Free energy of the spin-½ anisotropic XY antiferromagnet in a field on the triangular lattice with two types of bond at T = 8

The infinite triangular lattice has sites A and B in each cell (x,y). With a bare letter meaning cell 0, the bonds of type 1 are the translates of A–A(0,1), A–B, A–B(0,−1) and B–B(0,1); those of type 2 are the translates of A–B(−1,0) and A–B(−1,−1). Each site has Pauli matrices X, Y, Z, and H is the sum of 2 XᵢXⱼ + YᵢYⱼ over bonds of type 1, (1/2) XᵢXⱼ + (1/4) YᵢYⱼ over bonds of type 2 and −Zᵢ over sites. Bound f = −T ln tr e^(−H/T) per site.

Bounds are rounded outwards (lower ones down, upper ones up). Gaps and their scale Δ come from the printed numbers, and Δ is rounded up.

Cover the lattice with copies of a tile of N sites. The product of their Gibbs states gives Nf ≤ −T ln tr e^(−H_tile/T) + ⟨cut bonds⟩ (Gibbs–Bogoliubov).

The tile 1 = A, 2 = B has these levels.
even number of ↓: on ↑↑, ↓↓, [−2, 1; 1, 2] gives −√5, √5
odd number of ↓: on ↑↓, ↓↑, [0, 3; 3, 0] gives −3, 3
The trace is e^(3/8) + e^(0.28) + e^(−0.28) + e^(−3/8) ≈ 4.221, and the cut bonds average zero, so f ≤ −5.7602.

The tile 1 = A(0,−1), 2 = B(0,−1), 3 = A, 4 = B, repeated by (1,0) and (0,2), has these levels.
even number of ↓: the characteristic polynomial has the factor E⁵ − 3E⁴ − 98E³ + 6E² + 1233E + 45, and the levels are −7.353, −4.205, −3 (×2), −0.037, 3, 3.639, 10.955
odd number of ↓: the characteristic polynomial has the factor E⁴ − 6E³ − 80E² + 222E + 887, and the levels are −7.134, −5, −2.421, −√5, −1, √5, 4.755, 10.800
With them unrounded, the trace is e^(0.92) + e^(0.89) + e^(5/8) + e^(0.53) + 2e^(3/8) + … ≈ 19.373, so f ≤ −5.9277.

These are the bounds from the tiles found to keep the most squared coupling, with times that leave out that search.
N | bonds kept | f ≤ | time
2 | 1 of 6 | −5.7602 | 0.02 s
4 | 5 of 12 | −5.9277 | <0.01 s
6 | 9 of 18 | −5.9857 | 0.01 s
8 | 13 of 24 | −6.0148 | 0.03 s
10 | 17 of 30 | −6.0323 | 0.4 s

Now order the sites by y, then x, then letter. Give each a shield, a few earlier sites, and let h be its bonds to earlier sites plus its field. By strong subadditivity, f is at least the mean over sites of ⟨h⟩ − T[S(site and shield) − S(shield)]. Each term alone is at least −T ln λmax(R), where R is e^(−h/T) traced over the site.
A has the earlier neighbours B(−1,0), B(0,−1), A(0,−1), B(−1,−1), and R spans 2.016 to 2.463.
B has the earlier neighbours A, B(0,−1), and R has eigenvalues 2.016, 2.080, 2.273, 2.337. Its shield then grows by B(1,−1), B(−1,0).
So −4 ln(2.463 × 2.337) gives f ≥ −7.01. The Markov entropy decomposition instead minimizes that mean over density matrices that agree wherever their images under H's symmetries overlap, with shields grown to k sites. Its gap to the best tiling's f ≤ −6.0323 is given relative to Δ = 0.585, the most that the best lower bound lets f lie below −T ln 2.
k | unknown averages | f ≥ | gap/Δ | time
2 | 218 | −6.1696 | 23% | 0.6 s
3 | 256 | −6.1605 | 22% | 0.4 s
4 | 432 | −6.1301 | 17% | 0.8 s

These are some uncertified averages in the density matrices that attain those bounds.
average | k = 2 | k = 3 | k = 4
⟨XX⟩ on A, A(0,1) | −0.200 | −0.197 | −0.201
⟨YY⟩ on A, A(0,1) | −0.096 | −0.084 | −0.105
⟨XX⟩ on A, B | −0.169 | −0.170 | −0.150
⟨YY⟩ on A, B | −0.078 | −0.082 | −0.091
⟨XX⟩ on A, B(−1,0) | −0.158 | −0.152 | −0.074
⟨YY⟩ on A, B(−1,0) | −0.035 | −0.028 | −0.029
⟨Z⟩ on A | 0.110 | 0.110 | 0.111
⟨XX⟩ on B(−1,0), B(0,−1) | −0.165 | −0.135 | −0.043
⟨XX⟩ on B(−1,0), A(0,−1) | 0.767 | 0.746 | 0.382

With translations as the only lattice symmetry, k = 3 gives −6.1670. For comparison, the high-temperature series −T ln 2 − (181/32)T⁻¹ + (153/16)T⁻² − (8351/3072)T⁻³ is no bound. It is set beside the bounds on f here.
T | k = 3 ≥ | tiles ≤ | series
32 | −22.365 | −22.322 | −22.348
16 | −11.437 | −11.359 | −11.407
8 | −6.161 | −6.032 | −6.108
4 | −3.775 | −3.578 | −3.631
2 | −2.852 | −2.565 | −2.164